7 repelling beads joined by 8 springs

Classical beads a to g move in a plane. Each of the springs ab, af, ag, bc, bf, bg, cd, ce has the energy r²/2, and each of the 21 pairs of beads adds 1/r, r being their distance. Springs can cross. Enclose the lowest energy E₀.

Bounds are rounded outwards (lower ones down, upper ones up), the best c down, and energies in other dimensions up. Unless stated otherwise, gaps come from the printed bounds.

For any w > 0, 1/r ≥ m(w) − wr²/2 with m = (3/2)w^(1/3), and equality at w = 1/r³. Giving each pair a weight w leaves Σ m(w) plus a quadratic form in the positions, with the matrix Ω = L − L(w), where L is the springs' graph Laplacian and L(w) that of the weights. So Ω ⪰ 0 proves E₀ ≥ Σ m(w).

Equal weights. The degrees are 3, 4, 3, 1, 1, 2, 2, and det(λ − L) = λ(λ − 1)(λ − 2)(λ − 4)(λ³ − 9λ² + 21λ − 7). Its lowest nonzero root, 0.3983, must cover the eigenvalue 7w of L(w), so w = 0.0569 and E₀ ≥ 12.11.

Paths. There are 8, 7, 6 pairs at graph distances D = 1, 2, 3. Try w = c/D³. By Cauchy–Schwarz a pair's r² is at most D times the sum of r² along a shortest path, so it loads each spring there by c/D², shared equally among such paths. The loads, divided by c, are
bc: 1 + 5/4 + 6/9 = 2.9167
cd ce: 1 + 2/4 + 3/9 = 1.8333
bf bg: 1 + (3/2)/4 + 2/9 = 1.5972
ab: 1 + 1/4 + 2/9 = 1.4722
af ag: 1 + (1/2)/4 = 1.125
Loads up to 1 keep Ω ⪰ 0, so c ≈ 0.3429. The unrounded c gives m ≈ 1.0499, 0.5249, 0.3500 and E₀ ≥ 14.17. Testing Ω directly allows c = 0.4698, for 15.74.

Free weights. E is convex in the Gram matrix of the beads, so its minimum in 6 dimensions is easy to find, and its unrounded distances give the best w, here rounded down.
pairs | D | r | w | m | r in 2D
ab | 1 | 1.104 | 0.744 | 1.3592 | 1.11
af ag | 1 | 1.002 | 0.994 | 1.4970 | 1.00
bc | 1 | 1.582 | 0.252 | 0.9475 | 1.59
bf bg | 1 | 1.195 | 0.585 | 1.2545 | 1.20
cd ce | 1 | 1.227 | 0.541 | 1.2222 | 1.23
ac | 2 | 2.686 | 0.0516 | 0.5584 | 2.69
bd be | 2 | 2.568 | 0.059 | 0.5839 | 2.58
cf cg | 2 | 2.508 | 0.0634 | 0.5981 | 2.51
de | 2 | 1.828 | 0.163 | 0.8194 | 1.81
fg | 2 | 1.870 | 0.152 | 0.8005 | 1.87
ad ae | 3 | 3.621 | 0.021 | 0.4138 | 3.63
df dg ef eg | 3 | 3.406 | 0.0253 | 0.4404 | 3.16–3.66
Ω has the diagonal 0.174, 1.716, 1.488, 0.165, 0.165, 0.155, 0.155, and exact elimination finds only the positive pivots 0.174, 1.34, 1.14, 0.001, 0.0005, 0.002. So E₀ ≥ 17.385. Weights of 14 digits (<0.01 s) give 17.3930, and with the best of 150 descents in 2D,
17.3930 ≤ E₀ ≤ 17.4026.

Relative to the upper bound, the gap is 30% with equal weights, 19% with paths, 9.6% with the best c and 0.055% with free weights. The relaxed optimum spans 3 dimensions (numerically), with Σx² = 14.3, 1.75, 1.67 along its principal axes. The trial has Σx² = 14.4, 3.38. Of the gap, from unrounded values, 0.2% is the quadratic form Ω, and the tangents lose 99.8%, led by the row of df (98.0%). The best energies found in 1D (19.8545) and in 3D (17.3931) obey the same bound.